A sum of squares for eight Majorana fermions with seven couplings

The γᵢ are Hermitian, with γᵢγⱼ + γⱼγᵢ = 2δᵢⱼ, and act on 16 states, of both fermion parities. A string is a Hermitian product such as iγ₁γ₂, and squares to 1. Enclose the lowest eigenvalue E₀ of
  (a) H = −iγ₁γ₆ − 2γ₁γ₂γ₇γ₈ − 2γ₁γ₃γ₅γ₈ − 2γ₁γ₄γ₅γ₈ − 3γ₁γ₄γ₆γ₈ + 2γ₂γ₃γ₇γ₈ − 2γ₃γ₆γ₇γ₈
  (b) H = −2iγ₁γ₆ + 2γ₁γ₂γ₇γ₈ + 2γ₁γ₃γ₅γ₈ + γ₁γ₄γ₅γ₈ + γ₁γ₄γ₆γ₈ − 2γ₂γ₃γ₇γ₈ − γ₃γ₆γ₇γ₈

Bounds are rounded outwards (lower ones down, upper ones up). Unless stated otherwise, percentages come from the rounded numbers as printed.

(a) Giving each term its own lowest eigenvalue, E₀ ≥ −14. The aim is to write the energy as a constant plus squares A†A, whose means cannot be negative. Take
  A₁ = 3 − γ₁γ₄γ₅γ₈ − 3γ₁γ₄γ₆γ₈ + γ₂γ₃γ₇γ₈
    A₁² = 20 − 6γ₁γ₄γ₅γ₈ − 18γ₁γ₄γ₆γ₈ + 6γ₂γ₃γ₇γ₈
  A₂ = 3 − 2γ₁γ₂γ₇γ₈ + γ₂γ₃γ₇γ₈ − γ₁γ₅γ₆γ₇
    A₂² = 15 − 12γ₁γ₂γ₇γ₈ + 6γ₂γ₃γ₇γ₈ − 6γ₁γ₅γ₆γ₇ + 4γ₂γ₅γ₆γ₈
  A₃ = 4γ₁γ₄γ₆γ₈ + γ₅γ₆ − iγ₄γ₈ − 2γ₃γ₄γ₅γ₆ + 2γ₁γ₃γ₄γ₇
    A₃†A₃ = 26 − 8γ₁γ₄γ₅γ₈ − 8iγ₁γ₆ − 16γ₁γ₃γ₅γ₈ − 16γ₃γ₆γ₇γ₈ + 8γ₁γ₅γ₆γ₇
Let W = 4A₁² + 4A₂² + 3A₃†A₃, and compare it with the energy term by term:
operator | coefficient in W | in 24H
iγ₁γ₆ | 3·(−8) = −24 | −24
γ₁γ₂γ₇γ₈ | 4·(−12) = −48 | −48
γ₁γ₃γ₅γ₈ | 3·(−16) = −48 | −48
γ₁γ₄γ₅γ₈ | 4·(−6) + 3·(−8) = −48 | −48
γ₁γ₄γ₆γ₈ | 4·(−18) = −72 | −72
γ₂γ₃γ₇γ₈ | 4·6 + 4·6 = 48 | 48
γ₃γ₆γ₇γ₈ | 3·(−16) = −48 | −48
γ₁γ₅γ₆γ₇ | 4·(−6) + 3·8 = 0 | 0
γ₂γ₅γ₆γ₈ | 4·4 = 16 | 0
1 | 4·20 + 4·15 + 3·26 = 218 | 0
So 24H = W − 218 − 16γ₂γ₅γ₆γ₈. As ⟨W⟩ ≥ 0 and no string's mean exceeds 1 in size, E₀ ≥ (−218 − 16)/24 = −39/4 = −9.75.

For an upper bound, start from the state with γ₁γ₃γ₅γ₈ = γ₁γ₄γ₆γ₈ = γ₁γ₂γ₇γ₈ = γ₃γ₆γ₇γ₈ = 1. With c = cos θ and s = sin θ, U = exp(iθG/2) has U†PU = cP + i·sPG if P anticommutes with G. Apply U in turn for
  G = iγ₃γ₄, c₁ = 24/25, s₁ = 7/25
  G = iγ₁γ₃, c₂ = 24/25, s₂ = 7/25
Only products of the fixed strings have nonzero means in the starting state, so ⟨iγ₁γ₆⟩ = 0, ⟨γ₁γ₂γ₇γ₈⟩ = c₂ = 24/25, ⟨γ₁γ₃γ₅γ₈⟩ = c₁ = 24/25, ⟨γ₁γ₄γ₅γ₈⟩ = s₁c₂ = 168/625, ⟨γ₁γ₄γ₆γ₈⟩ = ⟨γ₃γ₆γ₇γ₈⟩ = c₁c₂ = 576/625, ⟨γ₂γ₃γ₇γ₈⟩ = −s₂ = −7/25. This gives ⟨H⟩ = −2·(24/25) − 2·(24/25) − 2·(168/625) − 3·(576/625) + 2·(−7/25) − 2·(576/625) = −9.5456.

Hence −9.75 ≤ E₀ ≤ −9.5456, a gap of 2.1% of the trial energy's depth below the spectrum's mean (at 0). Numerically (uncertified) E₀ ≈ −9.6351, so the lower bound has 56% of the slack. Of the unrounded lower bound's slack in the ground state, in shares rounded to add up, the squares in turn hold 21%, 22%, 48%, and the leftover terms 9%.

(b) Term by term, E₀ ≥ −11. Take
  A₁ = 2iγ₁γ₆ + 2γ₁γ₃γ₅γ₈ − 2iγ₃γ₅γ₆γ₈ + iγ₂γ₆γ₇γ₈ − γ₂γ₃γ₅γ₇
    A₁†A₁ = 14 + 8γ₁γ₃γ₅γ₈ + 8γ₁γ₂γ₇γ₈ − 8iγ₁γ₆ − 4γ₂γ₃γ₅γ₇
  A₂ = 4 + γ₁γ₄γ₅γ₈ + γ₁γ₄γ₆γ₈ − 2γ₂γ₃γ₇γ₈ − γ₃γ₆γ₇γ₈ + γ₂γ₃γ₅γ₇
    A₂² = 24 + 8γ₁γ₄γ₅γ₈ + 8γ₁γ₄γ₆γ₈ − 16γ₂γ₃γ₇γ₈ − 8γ₃γ₆γ₇γ₈ + 8γ₂γ₃γ₅γ₇ + 2γ₁γ₃γ₄γ₇ − 2γ₁γ₂γ₃γ₄γ₅γ₆γ₇γ₈ + 2γ₂γ₅γ₆γ₈
Let W = 2A₁†A₁ + A₂²:
operator | in W | in 8H
iγ₁γ₆ | 2·(−8) = −16 | −16
γ₁γ₂γ₇γ₈ | 2·8 = 16 | 16
γ₁γ₃γ₅γ₈ | 2·8 = 16 | 16
γ₁γ₄γ₅γ₈ | 8 | 8
γ₁γ₄γ₆γ₈ | 8 | 8
γ₂γ₃γ₇γ₈ | −16 | −16
γ₃γ₆γ₇γ₈ | −8 | −8
γ₂γ₃γ₅γ₇ | 2·(−4) + 8 = 0 | 0
γ₁γ₃γ₄γ₇ | 2 | 0
γ₁γ₂γ₃γ₄γ₅γ₆γ₇γ₈ | −2 | 0
γ₂γ₅γ₆γ₈ | 2 | 0
1 | 2·14 + 24 = 52 | 0
So 8H = W − 52 − 2γ₁γ₃γ₄γ₇ + 2γ₁γ₂γ₃γ₄γ₅γ₆γ₇γ₈ − 2γ₂γ₅γ₆γ₈. Thus E₀ ≥ (−52 − 2 − 2 − 2)/8 = −29/4 = −7.25.

For an upper bound, start from the state with γ₁γ₃γ₅γ₈ = γ₁γ₄γ₆γ₈ = γ₁γ₂γ₇γ₈ = −1, γ₃γ₆γ₇γ₈ = 1. Apply U in turn for
  G = iγ₂γ₆, c₁ = 15/17, s₁ = 8/17
  G = γ₃γ₅γ₆γ₈, c₂ = 12/13, s₂ = 5/13
  G = iγ₃γ₄, c₃ = 40/41, s₃ = 9/41
Then ⟨iγ₁γ₆⟩ = s₂ = 5/13, ⟨γ₁γ₂γ₇γ₈⟩ = −c₁c₂ = −180/221, ⟨γ₁γ₃γ₅γ₈⟩ = −c₂c₃ = −480/533, ⟨γ₁γ₄γ₅γ₈⟩ = −c₂s₃ = −108/533, ⟨γ₁γ₄γ₆γ₈⟩ = −c₁c₃ = −600/697, ⟨γ₂γ₃γ₇γ₈⟩ = s₁c₃ = 320/697, ⟨γ₃γ₆γ₇γ₈⟩ = c₁c₂c₃ = 7200/9061. This gives ⟨H⟩ = −2·(5/13) + 2·(−180/221) + 2·(−480/533) − 108/533 − 600/697 − 2·(320/697) − 7200/9061 = −286/41 ≤ −6.9756.

Hence −7.25 ≤ E₀ ≤ −6.9756, a gap of 3.9% of the trial energy's depth below the spectrum's mean (at 0). Numerically E₀ ≈ −7.0301, so the lower bound has 80% of the slack. The squares hold 51%, 22%, and the leftover terms 27%.